Energy bounds for the spin-½ Heisenberg chain with correlated random bonds

An infinite chain has spins Sₙ of length ½ (ħ = 1). A bond of type A adds −0.5 Sₙ·Sₙ₊₁ to H, and one of type B adds Sₙ·Sₙ₊₁. The letters form a Markov chain: A follows A with probability 1/2, and follows B with probability 1/4. Bound the ground-state energy per site, e.

Bounds are rounded outwards (lower ones down, upper ones up). Gaps and percentages come from the printed numbers.

A and B have frequencies 1/3 and 2/3. Share each term equally among the windows of three spins that hold it. H is the sum of the windows' operators, so e is at least the mean of their lowest levels.

bonds | frequency | operator | lowest level
AA | 1/6 | −0.25 S₁·S₂ − 0.25 S₂·S₃ | −0.125
AB | 1/6 | −0.25 S₁·S₂ + 0.5 S₂·S₃ | −(1 + 2√7)/16 ≈ −0.39322
BA | 1/6 | 0.5 S₁·S₂ − 0.25 S₂·S₃ | −(1 + 2√7)/16 ≈ −0.39322
BB | 1/2 | 0.5 S₁·S₂ + 0.5 S₂·S₃ | −0.5

So e ≥ −0.4020.

On four spins equal shares give −0.4084. Shares may depend on the word, if they still add up along the chain. These optimized and rounded ones do better:

bonds | frequency | operator | lowest level
AAA | 1/12 | −0.05 S₁·S₂ − 0.4 S₂·S₃ − 0.05 S₃·S₄ | −0.125
AAB | 1/12 | −0.05 S₁·S₂ − 0.2 S₂·S₃ + 0.1 S₃·S₄ | −(5 + 2√5)/80 ≈ −0.1184
ABA | 1/24 | −0.25 S₁·S₂ + 0.8 S₂·S₃ − 0.25 S₃·S₄ | −(3 + 2√129)/40 ≈ −0.6429
ABB | 1/8 | −0.25 S₁·S₂ + 0.65 S₂·S₃ + 0.25 S₃·S₄ | −0.5354
BAA | 1/12 | 0.1 S₁·S₂ − 0.2 S₂·S₃ − 0.05 S₃·S₄ | −(5 + 2√5)/80 ≈ −0.1184
BAB | 1/12 | 0.1 S₁·S₂ + 0.1 S₃·S₄ | −0.15
BBA | 1/8 | 0.25 S₁·S₂ + 0.65 S₂·S₃ − 0.25 S₃·S₄ | −0.5354
BBB | 3/8 | 0.25 S₁·S₂ + 0.5 S₂·S₃ + 0.25 S₃·S₄ | −0.5

So e ≥ −0.3908.

From above, cut the chain into blocks in symmetrized ground states, so that cut bonds average to zero. For example, open blocks have ground energies −0.125 for A, −0.750 for B, −0.375 for AAA, −0.908 for AAB, −0.866 for ABA, −1.094 for ABB, −1.521 for BAB and −1.616 for BBB. Cuts chosen from left to right, each after seeing the bonds of the longest allowed block and the next bond, give e ≤ −0.295 for blocks of up to 2 spins, −0.326 for 4, −0.338 for 6, −0.345 for 8 and −0.348 for 10.

In the optimized lower bounds below, each window may pass to the next any operator on their common spins, which can beat the shares printed above. A gap is the distance to −0.348, as a fraction of |e| ≈ 0.348.

spins | words | equal shares | gap | optimized | gap | time
3 | 4 | −0.4020 | 16% | −0.4020 | 16% | 0.07 s
4 | 8 | −0.4084 | 17% | −0.388 | 11% | 0.2 s
5 | 16 | −0.386 | 11% | −0.371 | 6.6% | 1 s
6 | 32 | −0.386 | 11% | −0.367 | 5.5% | 5 s
7 | 64 | −0.378 | 8.6% | −0.363 | 4.3% | 29 s

Hence −0.363 ≤ e ≤ −0.348. The lower bound comes from the optimized windows of seven spins in this table, by a separate certificate that is not printed. As an uncertified estimate, a matrix-product state on a typical sample of 1500 bonds has −0.357 per site, which suggests that roughly 60% of this gap is the upper bound's.